Nine impenetrable particles of unequal masses

Point particles of masses 1, 3, 2, 3, 4, 4, 1, 4 and 2 keep that order in a hard box of length 1. H = −Σ(1/mᵢ)∂ᵢ², and ψ vanishes at every contact, so this is a billiard in a 9-simplex. Bound its ground energy E, in units of π².

Bounds are rounded outwards (lower ones down, upper ones up). Percentages come from the printed bounds.

Equal masses m are free fermions with E = 285/m, and adding mass lowers E, so 285/4 ≤ E ≤ 285.

Let s₀, …, s₉ be the gaps. Their product φ is positive, and its local energy Hφ/φ, whose minimum is a lower bound (Barta), is 2/(s₀s₁) + 2/(3s₁s₂) + 1/(s₂s₃) + 2/(3s₃s₄) + 1/(2s₄s₅) + 1/(2s₅s₆) + 2/(s₆s₇) + 1/(2s₇s₈) + 1/(s₈s₉). Apply AM–GM with the weights (8, 3, 5, 4, 4, 3, 7, 2, 6)/42. The resulting monomial is least at s = (8, 11, 8, 9, 8, 7, 10, 9, 8, 6)/84, so π²E ≥ 8×42³/(6⁶·7¹⁴·8⁴²·9²¹·10¹⁵·11¹¹·12¹³·16⁴)^(1/42), or E ≥ 84.50.

Dropping the kinetic energy of every (k + 1)-th particle turns it into a wall that may stand anywhere. A block between walls costs e/length², and by Hölder the blocks together cost at least (Σ∛e)³. Unequal blocks are triangles and tetrahedra, certified by finite elements. Their e and all cube roots are rounded down.

k | frozen particles | blocks' masses and e | cost
1 | 1, 3, 5, 7, 9 | (3) 1/3; (3) 1/3; (4) 1/4; (4) 1/4 | (0.693 + 0.693 + 0.629 + 0.629)³ ≥ 18.48
1 | 2, 4, 6, 8 | (1) 1; (2) 1/2; (4) 1/4; (1) 1; (2) 1/2 | (1 + 0.793 + 0.629 + 1 + 0.793)³ ≥ 74.88
2 | 1, 4, 7 | (3, 2) 2.062; (4, 4) 5/4; (4, 2) 1.821 | (1.272 + 1.077 + 1.221)³ ≥ 45.49
2 | 2, 5, 8 | (1) 1; (2, 3) 2.062; (4, 1) 2.812; (2) 1/2 | (1 + 1.272 + 1.411 + 0.793)³ ≥ 89.67
2 | 3, 6, 9 | (1, 3) 3.111; (3, 4) 1.450; (1, 4) 2.812 | (1.459 + 1.131 + 1.411)³ ≥ 64.04
3 | 1, 5, 9 | (3, 2, 3) 5.325; (4, 1, 4) 6.027 | (1.746 + 1.819)³ ≥ 45.30
3 | 2, 6 | (1) 1; (2, 3, 4) 4.953; (1, 4, 2) 7.895 | (1 + 1.704 + 1.991)³ ≥ 103.4
3 | 3, 7 | (1, 3) 3.111; (3, 4, 4) 3.888; (4, 2) 1.821 | (1.459 + 1.572 + 1.221)³ ≥ 76.87
3 | 4, 8 | (1, 3, 2) 8.346; (4, 4, 1) 6.327; (2) 1/2 | (2.028 + 1.849 + 0.793)³ ≥ 101.8

Each particle moves in k of its k + 1 rows, so E ≥ 18.48 + 74.88 ≥ 93.36, E ≥ (45.49 + 89.67 + 64.04)/2 ≥ 99.60 and E ≥ (45.30 + 103.4 + 76.87 + 101.8)/3 ≥ 109.1. From above, try Πsᵃ, with a power a for each gap.

gap | adjacent Σ1/m | a | Σ(1/m)/(2a − 1) | mean s
s₀ | 1 | 3/2 | 1/2 | 4/40 = 0.100
s₁ | 1 + 1/3 = 4/3 | 7/4 | 8/15 | 4.5/40 = 0.113
s₂ | 1/3 + 1/2 = 5/6 | 3/2 | 5/12 | 4/40 = 0.100
s₃ | 1/2 + 1/3 = 5/6 | 3/2 | 5/12 | 4/40 = 0.100
s₄ | 1/3 + 1/4 = 7/12 | 5/4 | 7/18 | 3.5/40 = 0.088
s₅ | 1/4 + 1/4 = 1/2 | 5/4 | 1/3 | 3.5/40 = 0.088
s₆ | 1/4 + 1 = 5/4 | 7/4 | 1/2 | 4.5/40 = 0.113
s₇ | 1 + 1/4 = 5/4 | 7/4 | 1/2 | 4.5/40 = 0.113
s₈ | 1/4 + 1/2 = 3/4 | 3/2 | 3/8 | 4/40 = 0.100
s₉ | 1/2 | 5/4 | 1/3 | 3.5/40 = 0.088

With Σ(2a + 1) = 40 and the fourth column's sum, Dirichlet's integral gives π²E ≤ 39×38×(1547/360)/4. A polynomial factor improves on it:

degree | terms | E ≤ | excess over 109.1 | time
0 | 1 | 161.4 | 48% | 8 ms
1 | 10 | 160.6 | 47% | 8 ms
2 | 55 | 147.1 | 35% | 10 ms
3 | 220 | 144.1 | 32% | 0.1 s

So 109.1 ≤ E ≤ 144.1, where the lower bound is that of k = 3. The last trial state has the mean gaps (0.104, 0.116, 0.100, 0.100, 0.089, 0.085, 0.114, 0.113, 0.096, 0.083).